Handy–Bessis bounds for the well 2 cosh 4x − 3 cosh 2x + 6 cosh x

A particle on the whole line has H = p² + V, with V = 2 cosh 4x − 3 cosh 2x + 6 cosh x and ħ = 2m = 1. Bound the lowest level, E₀.

Bounds, including derived ones, are rounded outwards (lower ones down, upper ones up). Widths come from the printed numbers.

In z = eˣ the potential is z⁴ − 1.5z² + 3z + 3z⁻¹ − 1.5z⁻² + z⁻⁴, and a prime is d/dx = z d/dz. The lowest state has no node, so μₜ = ∫zᵗψ dx are the moments of a positive measure. For a test function h, (H − E)h = R with
  R = −h″ + (z⁴ − 1.5z² + 3z + 3z⁻¹ − 1.5z⁻² + z⁻⁴ − E)h.
At E = E₀, ∫Rψ dx = 0. Taking h = zᵗ for any integer t gives
  μₜ₊₄ − 1.5μₜ₊₂ + 3μₜ₊₁ − [t² + E]μₜ + 3μₜ₋₁ − 1.5μₜ₋₂ + μₜ₋₄ = 0
With μ₀ = 1 and μ₋ₜ = μₜ, in terms of E, μ₁, μ₂ and μ₃,
  μ₄ = 0.5E − 3μ₁ + 1.5μ₂
  μ₅ = −3 + 2.5μ₁ + Eμ₁ − 3μ₂ + 0.5μ₃
  μ₆ = 1.5 + 0.75E − 7.5μ₁ + 5.25μ₂ + Eμ₂ − 3μ₃
  μ₇ = −4.5 − 1.5E + 13.25μ₁ + 1.5Eμ₁ − 12μ₂ + 9.75μ₃ + Eμ₃
  μ₈ = 10.25 + 9.125E + 0.5E² − 66.75μ₁ − 6Eμ₁ + 42.375μ₂ + 3Eμ₂ − 9μ₃

Their Hankel matrix must be positive, also when weighted by z. Where that fails, some h has R > 0, which the integral above forbids at E₀. At E = 8,
  h = z² − 6z + 11.3 − 6z⁻¹ + z⁻²
  h″ = 4z² − 6z − 6z⁻¹ + 4z⁻²
  R = z⁶ − 6z⁵ + 9.8z⁴ + 6z³ − 45.95z² + 99.9z − 129.4 + 99.9z⁻¹ − 45.95z⁻² + 6z⁻³ + 9.8z⁻⁴ − 6z⁻⁵ + z⁻⁶
R is positive for z > 0, with minimum 0.10 at z ≈ 1.00. As h > 0 too, the local energy E + R/h exceeds E, and E₀ > 8 (Barta).
At E = 9.47,
  h = z⁴ − 13z³ + 68.8z² − 185.7z + 262.94 − 185.7z⁻¹ + 68.8z⁻² − 13z⁻³ + z⁻⁴
  h″ = 16z⁴ − 117z³ + 275.2z² − 185.7z − 185.7z⁻¹ + 275.2z⁻² − 117z⁻³ + 16z⁻⁴
  R = z⁸ − 13z⁷ + 67.3z⁶ − 163.2z⁵ + 95.27z⁴ + 542.36z³ − 1849.946z² + 3224.549z − 3808.6418 + 3224.549z⁻¹ − 1849.946z⁻² + 542.36z⁻³ + 95.27z⁻⁴ − 163.2z⁻⁵ + 67.3z⁻⁶ − 13z⁻⁷ + z⁻⁸
R is positive for z > 0, with minimum 0.024 at z ≈ 1.00. Also h > 0, so E₀ > 9.47.
At E = 10.2,
  h = z³ − 9z² + 30.6z − 46.7 + 30.6z⁻¹ − 9z⁻² + z⁻³
  h″ = 9z³ − 36z² + 30.6z + 30.6z⁻¹ − 36z⁻² + 9z⁻³
  R = z⁷ − 9z⁶ + 29.1z⁵ − 30.2z⁴ − 61.5z³ + 283.65z² − 556.22z + 686.94 − 556.22z⁻¹ + 283.65z⁻² − 61.5z⁻³ − 30.2z⁻⁴ + 29.1z⁻⁵ − 9z⁻⁶ + z⁻⁷
R is positive for z > 0, with minimum 0.084 at z ≈ 0.655 and 1.53. Here h changes sign at z ≈ 0.412 and 2.43. Kept only where h < 0, so that hR < 0, the test function is a trial state of energy below E, so E₀ < 10.2.
At E = 9.54,
  h = z⁵ − 20z⁴ + 165z³ − 721.1z² + 1779.68z − 2446.74 + 1779.68z⁻¹ − 721.1z⁻² + 165z⁻³ − 20z⁻⁴ + z⁻⁵
  h″ = 25z⁵ − 320z⁴ + 1485z³ − 2884.4z² + 1779.68z + 1779.68z⁻¹ − 2884.4z⁻² + 1485z⁻³ − 320z⁻⁴ + 25z⁻⁵
  R = z⁹ − 20z⁸ + 163.5z⁷ − 688.1z⁶ + 1437.64z⁵ − 356.29z⁴ − 6173.74z³ + 18576.744z² − 31012.3672z + 36143.2796 − 31012.3672z⁻¹ + 18576.744z⁻² − 6173.74z⁻³ − 356.29z⁻⁴ + 1437.64z⁻⁵ − 688.1z⁻⁶ + 163.5z⁻⁷ − 20z⁻⁸ + z⁻⁹
R is positive for z > 0, with minimum 0.041 at z ≈ 0.563 and 1.78. Here h changes sign at z ≈ 0.306 and 3.27, so E₀ < 9.54.
The table has the best bounds found as more moments are used, each with an exactly checked h. Diagonalization guides the search for E. The interval's width is relative to the first excitation energy, E₁ − E₀ ≈ 10.4.

moments | matrix size | E₀ | width | seconds
z⁻⁴ to z⁴ | 5 | ≥ 4.9 | — | 0.02
z⁻⁵ to z⁵ | 6 | ≥ 4.9 | — | 0.03
z⁻⁶ to z⁶ | 7 | ≥ 8.2 | — | 0.03
z⁻⁷ to z⁷ | 8 | [8.2, 10.02] | 0.18 | 0.04
z⁻⁸ to z⁸ | 9 | [9.483, 10.02] | 0.052 | 0.05
z⁻¹⁰ to z¹⁰ | 11 | [9.507, 9.531] | 0.0023 | 0.07
z⁻¹² to z¹² | 13 | [9.5211, 9.52297] | 1.8×10⁻⁴ | 0.1
z⁻¹⁴ to z¹⁴ | 15 | [9.52273, 9.52297] | 2.3×10⁻⁵ | 0.1
z⁻¹⁶ to z¹⁶ | 17 | [9.5227881, 9.522798] | 9.5×10⁻⁷ | 0.2

With moments from z⁻⁸ to z⁸: without the matrix weighted by z, only E₀ ≥ 3.2 is found.

Let E* be the lowest level for V = 2 cosh 4x − 3 cosh 2x + 3 cosh x. With test functions h,
  R = −h″ + (z⁴ − 1.5z² + 1.5z + 1.5z⁻¹ − 1.5z⁻² + z⁻⁴ − E)h
  μₜ₊₄ − 1.5μₜ₊₂ + 1.5μₜ₊₁ − [t² + E]μₜ + 1.5μₜ₋₁ − 1.5μₜ₋₂ + μₜ₋₄ = 0
  μ₄ = 0.5E − 1.5μ₁ + 1.5μ₂
  μ₅ = −1.5 + 2.5μ₁ + Eμ₁ − 1.5μ₂ + 0.5μ₃
  μ₆ = 1.5 + 0.75E − 3.75μ₁ + 5.25μ₂ + Eμ₂ − 1.5μ₃
At E = 6.34,
  h = z⁴ − 13.7z³ + 75.5z² − 209.6z + 300.456 − 209.6z⁻¹ + 75.5z⁻² − 13.7z⁻³ + z⁻⁴
  h″ = 16z⁴ − 123.3z³ + 302z² − 209.6z − 209.6z⁻¹ + 302z⁻² − 123.3z⁻³ + 16z⁻⁴
  R = z⁸ − 13.7z⁷ + 74z⁶ − 187.55z⁵ + 144.316z⁴ + 429.708z³ − 1492.304z² + 2423.648z − 2758.19104 + 2423.648z⁻¹ − 1492.304z⁻² + 429.708z⁻³ + 144.316z⁻⁴ − 187.55z⁻⁵ + 74z⁻⁶ − 13.7z⁻⁷ + z⁻⁸
R is positive for z > 0, with minimum 0.019 at z ≈ 0.803 and 1.25. Also h > 0, so E* > 6.34.
At E = 7,
  h = z³ − 9z² + 30.6z − 46.7 + 30.6z⁻¹ − 9z⁻² + z⁻³
  h″ = 9z³ − 36z² + 30.6z + 30.6z⁻¹ − 36z⁻² + 9z⁻³
  R = z⁷ − 9z⁶ + 29.1z⁵ − 31.7z⁴ − 44.8z³ + 207.45z² − 374.75z + 445.7 − 374.75z⁻¹ + 207.45z⁻² − 44.8z⁻³ − 31.7z⁻⁴ + 29.1z⁻⁵ − 9z⁻⁶ + z⁻⁷
R is positive for z > 0, with minimum 0.12 at z ≈ 0.702 and 1.42. Here h changes sign at z ≈ 0.412 and 2.43, so E* < 7.
Moments from z⁻¹⁶ to z¹⁶ put E* in [6.3748941, 6.374905], and E* − E₀ in [−3.1479039, −3.1478831].